Local energies of the spin-3/2 XY chain with a field along z and a field along x

Each site n ∈ ℤ has a spin Sₙ of length 3/2 (ħ = 1), and

H = Σₙ [−SˣₙSˣₙ₊₁ − 0.75 (SʸₙSʸₙ₊₁ + Sᶻₙ) − 1.5 Sˣₙ].

Bound the ground-state energy per site, e, by Barta's inequality with Jastrow functions.

Bounds are rounded outwards (lower ones down, upper ones and ⟨H⟩ up). Gaps come from the printed bounds.

No off-diagonal element in the z basis is positive. The ground state is then nonnegative, so for any ψ > 0, e is an average of the local energy Hψ/ψ per site over configurations, and at least its minimum. For spins of length s and z component m, put ψ = φ Π √binomial(2s, s + m). A step from m to m ± 1 then contributes s ∓ m in place of a square root. Single and double arrows are m = ±½ and ±3/2.

For φ = 1 the local energy is −3.9375 on the repeated pattern ⇑, −4.6875 on ↑, −1.6875 on ⇓, −5.4375 on ⇑↓, −6.1875 on ⇑⇓ and −5.1875 on ⇑↑⇓, and a search of all patterns finds nothing lower than −6.1875.

For φ = Πₙ u^(Sᶻₙ) v^((Sᶻₙ)²), lowering Sᶻₙ and lowering Sᶻₙ₊₁ multiplies φ by u⁻² v^(−2Sᶻₙ − 2Sᶻₙ₊₁ + 2); lowering Sᶻₙ and raising Sᶻₙ₊₁, by v^(−2Sᶻₙ + 2Sᶻₙ₊₁ + 2); lowering Sᶻₙ, by u⁻¹ v^(−2Sᶻₙ + 1) (with the values before the move).

pattern | local energy | at u = 10/9, v = 15/14
⇑ | −1.125 − 0.5625u⁻²v⁻⁴ − 2.25u⁻¹v⁻² | −3.2347
↑ | −0.375 − 0.25u⁻² − 1.5u⁻¹ − 1.75v² − 0.75uv² − 0.0625u²v⁴ | −4.99474
↓ | 0.375 − 0.0625u⁻²v⁴ − 0.75u⁻¹v² − 1.75v² − 1.5u − 0.25u² | −4.4508
⇓ | 1.125 − 2.25uv⁻² − 0.5625u²v⁻⁴ | −1.5797
⇑⇓ | −1.125(u⁻¹v⁻² + uv⁻²) − 3.9375v⁻⁴ | −4.9588
↑↓ | −1.75 − 0.125(u⁻²v² + u²v²) − 0.75(u⁻¹ + u) − 0.375(u⁻¹v² + uv²) − 0.4375v⁴ | −4.9940
↑↑↓ | −31/24 − (1/12)(u⁻² + u⁻²v² + u²v²) − u⁻¹ − 0.25u⁻¹v² − (7/12)v² − (7/24)v⁴ − 0.5(u + uv²) − (1/48)u²v⁴ | −4.9943

Each piece of the local energy depends on at most two consecutive spins, so a configuration is a path through overlapping words, and the lowest is a cycle. The table shows a few, including the lowest from a search of them all, the pattern ↑, so e ≥ −4.9948.

For φ = Πₙ u^(Sᶻₙ) v^(2 SᶻₙSᶻₙ₊₁), lowering Sᶻₙ and lowering Sᶻₙ₊₁ multiplies φ by u⁻² v^(−2Sᶻₙ₋₁ − 2Sᶻₙ − 2Sᶻₙ₊₁ − 2Sᶻₙ₊₂ + 2); lowering Sᶻₙ and raising Sᶻₙ₊₁, by v^(−2Sᶻₙ₋₁ + 2Sᶻₙ − 2Sᶻₙ₊₁ + 2Sᶻₙ₊₂ − 2); lowering Sᶻₙ, by u⁻¹ v^(−2Sᶻₙ₋₁ − 2Sᶻₙ₊₁).

pattern | local energy | at u = 23/19, v = 23/24
⇑ | −1.125 − 0.5625u⁻²v⁻¹⁰ − 2.25u⁻¹v⁻⁶ | −4.1119
↑ | −0.375 − 0.25u⁻²v⁻² − 1.5u⁻¹v⁻² − 1.75v⁻² − 0.75uv² − 0.0625u²v⁶ | −4.7202
↓ | 0.375 − 0.0625u⁻²v⁶ − 0.75u⁻¹v² − 1.75v⁻² − 1.5uv⁻² − 0.25u²v⁻² | −4.5085
⇓ | 1.125 − 2.25uv⁻⁶ − 0.5625u²v⁻¹⁰ | −3.6526
↑↑↓ | −31/24 − (1/12)(u⁻² + u⁻²v² + u²v⁴) − 0.25u⁻¹v⁻² − u⁻¹ − (7/24)v⁻⁴ − (7/12)v⁻² − 0.5(u + uv²) − (1/48)u²v² | −4.7249
⇑↑↓↑⇑↓↓ | −39/28 − (5/112)u⁻²v⁻² − (9/56)u⁻² − 0.75u⁻¹v⁻² − (9/14)u⁻¹ − 0.875v⁻² − (6/7)uv² − (1/14)u²v⁶ | −4.7281
⇑↑⇓↑⇑↓↓ | −93/56 − (1/112)u⁻²v⁻² − (3/56)(u⁻² + u²v⁴) − (3/28)u⁻²v² − (3/14)(u⁻¹v⁻² + u) − (15/14)u⁻¹ − 0.625v⁻² − 0.75uv² − (1/28)u²v⁶ | −4.7294

With words of four spins, the search finds no cycle below the pattern ⇑↑⇓↑⇑↓↓, so e ≥ −4.7294.

A matrix-product state of bond dimension 16 gives e ≤ −4.6319. Each row below optimizes one factor for every product of z components of its type. The factors printed above were simplified, so a row of the same type can do better. A gap is the distance to −4.6319 as a fraction of |e| ≈ 4.6319.

products | factors | e ≥ | gap | some lowest patterns | ⟨H⟩ in ψ | time
one site, degree ≤ 2 | 2 | −4.986 | 7.6% | ↑, ⇑⇓, ↑↓ | −4.553 | 0.01 s
pairs, distance ≤ 1 | 3 | −4.726 | 2.0% | ↑↑↓, ⇑↑↓↑⇑↓↓, ⇑↑⇓↑⇑↓↓ | −4.62699 | 0.02 s
pairs, distance ≤ 2 | 4 | −4.668 | 0.78% | ⇑⇓, ↑↑↑↓, ⇑⇑↓⇓↓ | −4.63147 | 0.05 s
pairs, distance ≤ 3 | 5 | −4.658 | 0.56% | ⇓, ↑↑↑↓, ⇑⇑⇓⇑⇓ | not computed | 1 s
degree ≤ 4, distance ≤ 1 | 9 | −4.721 | 1.9% | ⇑↓↓, ⇑↑↓↓, ⇑↓↓↑ | −4.6272 | 0.4 s
degree ≤ 4, distance ≤ 2 | 19 | −4.656 | 0.52% | ⇑↓⇑⇓, ↑↑↑↓, ⇑⇑⇑⇓⇓ | −4.63177 | 2 s

So local energies and that state give −4.656 ≤ e ≤ −4.6319. The lower bound comes from the optimized factors of the row “degree ≤ 4, distance ≤ 2”, by a separate certificate that is not printed. For comparison, locally translation-invariant density matrices on three spins give e ≥ −4.6382 (0.05 s), a gap of 0.0063, which is 3.8 times narrower than the 0.0241 of local energies. Altogether, with those density matrices, −4.6382 ≤ e ≤ −4.6319.